Metropolis dynamics of the antiferromagnetic Ising chain in a field

Each site of an infinite chain has a spin + or −. A configuration's weight has a factor 1/3 for each pair of equal neighbours and 2 for each + spin. Each site flips at the rate min(1, new weight/old weight). Bound the generator's gap Δ in equilibrium.

All bounds are rounded outwards (lower ones down, upper ones up), and the certificate's g − Σa is rounded down. The percentage width comes from the printed bounds, as does the percentage after “at least”, which is rounded down.

Minus the generator is H = Σhᵢ, where hᵢ flips site i (the dot), and is a projector times the sum g of its two rates:
context | + → − | − → + | g
+·+ | 1 | 2/9 | 11/9
+·− −·+ | 1/2 | 1 | 3/2
−·− | 1/18 | 1 | 19/18

Path coupling gives Δ ≥ κ if a one-site difference between two copies always heals faster, by κ, than it spreads. It spreads to a neighbour at the difference of that neighbour's two flip rates. The worst contexts, one for each net rate:
context | healing rate | spreading rates at offsets −1,1 | net
++·−− | 3/2 | 1/2, 0 | 1
−+·+− | 11/9 | 4/9, 4/9 | 1/3
++·+− | 11/9 | 1/2, 4/9 | 5/18
++·++ | 11/9 | 1/2, 1/2 | 2/9
+−·−+ | 19/18 | 7/9, 7/9 | −1/2
So it fails.

On 2 free sites (in parentheses) between fixed ones, the nonzero blocks of H are
+(++,+−,−+,−−)+: [[36,−18,−18,0], [−4,13,0,−9], [−4,0,13,−9], [0,−18,−18,36]]/18, eigenvalues 0, 13/18, 2, 49/18
+(++,+−,−+,−−)− (and 1 more with this spectrum): [[27,−9,−18,0], [−18,27,0,−9], [−4,0,5,−1], [0,−18,−18,36]]/18, characteristic polynomial x(72x³ − 380x² + 602x − 275), eigenvalues 0, 0.798, 1.76, 2.72
−(++,+−,−+,−−)−: [[18,−9,−9,0], [−18,19,0,−1], [−18,0,19,−1], [0,−18,−18,36]]/18, characteristic polynomial x(18x − 19)(18x² − 73x + 73), eigenvalues 0, 19/18, (73 − √73)/36, (73 + √73)/36

On 3 free sites, the nonzero blocks of H are
+(+++,++−,+−+,+−−,−++,−+−,−−+,−−−)+: [[54,−18,−18,0,−18,0,0,0], [−4,31,0,−9,0,−18,0,0], [−4,0,22,−9,0,0,−9,0], [0,−18,−18,45,0,0,0,−9], [−4,0,0,0,31,−18,−9,0], [0,−4,0,0,−4,9,0,−1], [0,0,−18,0,−18,0,45,−9], [0,0,0,−18,0,−18,−18,54]]/18, eigenvalues 0, 0.542, (38 − √211)/18, 1.75, 2.20, …
+(+++,++−,+−+,+−−,−++,−+−,−−+,−−−)− (and 1 more with this spectrum): [[45,−9,−18,0,−18,0,0,0], [−18,45,0,−9,0,−18,0,0], [−4,0,14,−1,0,0,−9,0], [0,−18,−18,45,0,0,0,−9], [−4,0,0,0,22,−9,−9,0], [0,−4,0,0,−18,23,0,−1], [0,0,−18,0,−18,0,37,−1], [0,0,0,−18,0,−18,−18,54]]/18, eigenvalues 0, 0.606, 1.37, 1.88, 2.11, …
−(+++,++−,+−+,+−−,−++,−+−,−−+,−−−)−: [[36,−9,−18,0,−9,0,0,0], [−18,36,0,−9,0,−9,0,0], [−4,0,6,−1,0,0,−1,0], [0,−18,−18,37,0,0,0,−1], [−18,0,0,0,36,−9,−9,0], [0,−18,0,0,−18,37,0,−1], [0,0,−18,0,−18,0,37,−1], [0,0,0,−18,0,−18,−18,54]]/18, eigenvalues 0, 0.646, (73 − √649)/36, 1.96, 2.12, …

A short certificate, checked exactly, is M = {h₁,h₂} + ΣᵢΣ_P aᵢ(P) g(P) Pᵢ ≥ 0, where h = Σg(P) P, with one projector P for each context:
context | g | a₁, a₂ | g − Σa
+·+ | 11/9 | 0.5, 0.48 | 0.242
+·− | 3/2 | 0.8, 0.46 | 0.24
−·+ | 3/2 | 0.47, 0.79 | 0.24
−·− | 19/18 | 0.4, 0.41 | 0.245
The anticommutators have total weight 1 at distance 1, as in H², and farther terms commute and have products ≥ 0. So the translates of M add up to at most H² − 0.24H, and Δ ≥ 0.24.

The transfer matrix on +, − is [[2,3], [6,1]]/3. From 9x² − 9x − 16 = 0 its top eigenvalue is (3 + √73)/6, with left vector (1, 0.6287) and right (1, 1.257). Unrounded, these give P(++) = 0.194, P(+−) = 0.365, P(−+) = 0.365, P(−−) = 0.076.

Upper bounds. A test function Σₓe^(ikx)uₓ gives Δ ≤ f/S, its Dirichlet form over its variance, per site. Below, [w] is 1 where the string w occurs and 0 elsewhere. For u = spin at k = π, f sums probability × rate × |change|² over one direction of each move that contributes: +(−→+)+ 0.302 × 2/9 × 4; +(−→+)− 0.0632 × 1 × 4; −(−→+) 0.0765 × 1 × 4. S is the Fourier sum of the covariances at all distances, and both come from unrounded values. The best few distinct bounds from each length of string, with k the best multiple of π/2 or π/3 for each u:
u | mean | covariance at distance 0, 1, … | k | S | f | Δ ≤
spin | 0.117 | 0.986, −0.474, 0.227 | π | 2.81 | 0.827 | 0.295
[++] | 0.194 | 0.156, 0.0296, −0.0142 | 2π/3 | 0.155 | 0.194 | 1.26
[+−] | 0.365 | 0.232, −0.133, 0.0640 | π | 0.744 | 0.333 | 0.448
[+−+] | 0.302 | 0.211, −0.0911, 0.0720 | π | 0.6698 | 0.2116 | 0.316
[−+−] | 0.239 | 0.182, −0.0569, 0.0720 | π | 0.5724 | 0.2408 | 0.421
[+−+−] | 0.197 | 0.158, −0.0389, 0.0677, −0.0389 | π | 0.521 | 0.263 | 0.505
Optimizing u on 2, 3, 4, 7, 9 sites (2, 4, 8, 64, 256 parameters, 0.6 s) gives Δ ≤ 0.2945, 0.29174, 0.29167, 0.29165, 0.29165 at k = π.

Lower bounds. Let εₘ be the least nonzero level of m consecutive terms with the worst fixed boundary. Terms more than 1 apart commute, so their products are ≥ 0, and ‖h‖ ≤ 3/2. Squaring the block and adding its translates, as Knabe did, then gives Δ ≥ (mεₘ − 3/2)/(m − 1). Gosset and Mozgunov's weights j(m + 1 − j) on the terms give (75/77)(ε₈ − 1/10) at m = 8. More flexibly, a semidefinite program makes Σᵢⱼhᵢhⱼ/(m − |i − j|) − γΣhᵢ/m + Y⊗1 − 1⊗Y ≥ 0 on the block, where Y acts on the excited states of m − 1 terms, within each class of strings that they connect. Over all translates Y cancels and only distant products are missing, so H² ≥ γH and Δ ≥ γ.
m | largest matrix | εₘ ≥ | that boundary | Knabe | Gosset–Mozgunov | unknowns in Y | γ | seconds
2 | 4 | 13/18 | +…+ | none | none | 4 | 0.252 | 0.02
3 | 8 | 0.5415 | +…+ | 0.0622 | 0.127 | 24 | 0.2881 | 0.03
4 | 16 | 0.4672 | +…+ | 0.122 | 0.199 | 112 | 0.2904 | 0.05
5 | 32 | 0.4139 | +…+ | 0.142 | 0.218 | 480 | 0.29113 | 0.2
6 | 64 | 0.3852 | +…+ | 0.162 | 0.2328 | 1984 | 0.29145 | 2
7 | 128 | 0.3636 | +…+ | 0.1742 | 0.2386 | – | not run | 0.04
8 | 256 | 0.3496 | +…+ | 0.185 | 0.243 | – | not run | 0.2

What mattered at m = 6. Each version of that inequality is limited by a worst block state (uncertified), whose products at distance 0, 1, … add up to about the best γ, in units of its energy. With Y = 0 it has 7, 17, 26, 26, 17, 7% of its energy on successive terms, whereas Y forces equal shares.
version | % of its energy in the leading contexts | products by distance | γ
Y = 0 | +·+: 32, +·−: 30, −·+: 30, −·−: 8 | 1.375, −1.196, 0.011, 0.0001, ≈0, ≈0 | 0.189
no products beyond distance 1 | +·+: 31, +·−: 29, −·+: 29, −·−: 11 | 1.364, −1.088 | 0.276
full | +·+: 33, +·−: 29, −·+: 29, −·−: 9 | 1.368, −1.085, 0.009, 0.0001, ≈0, ≈0 | 0.29145

So 0.29145 ≤ Δ ≤ 0.29165, a width of 0.069% of the upper bound. The level ε₈ exceeds Δ by at least 19%.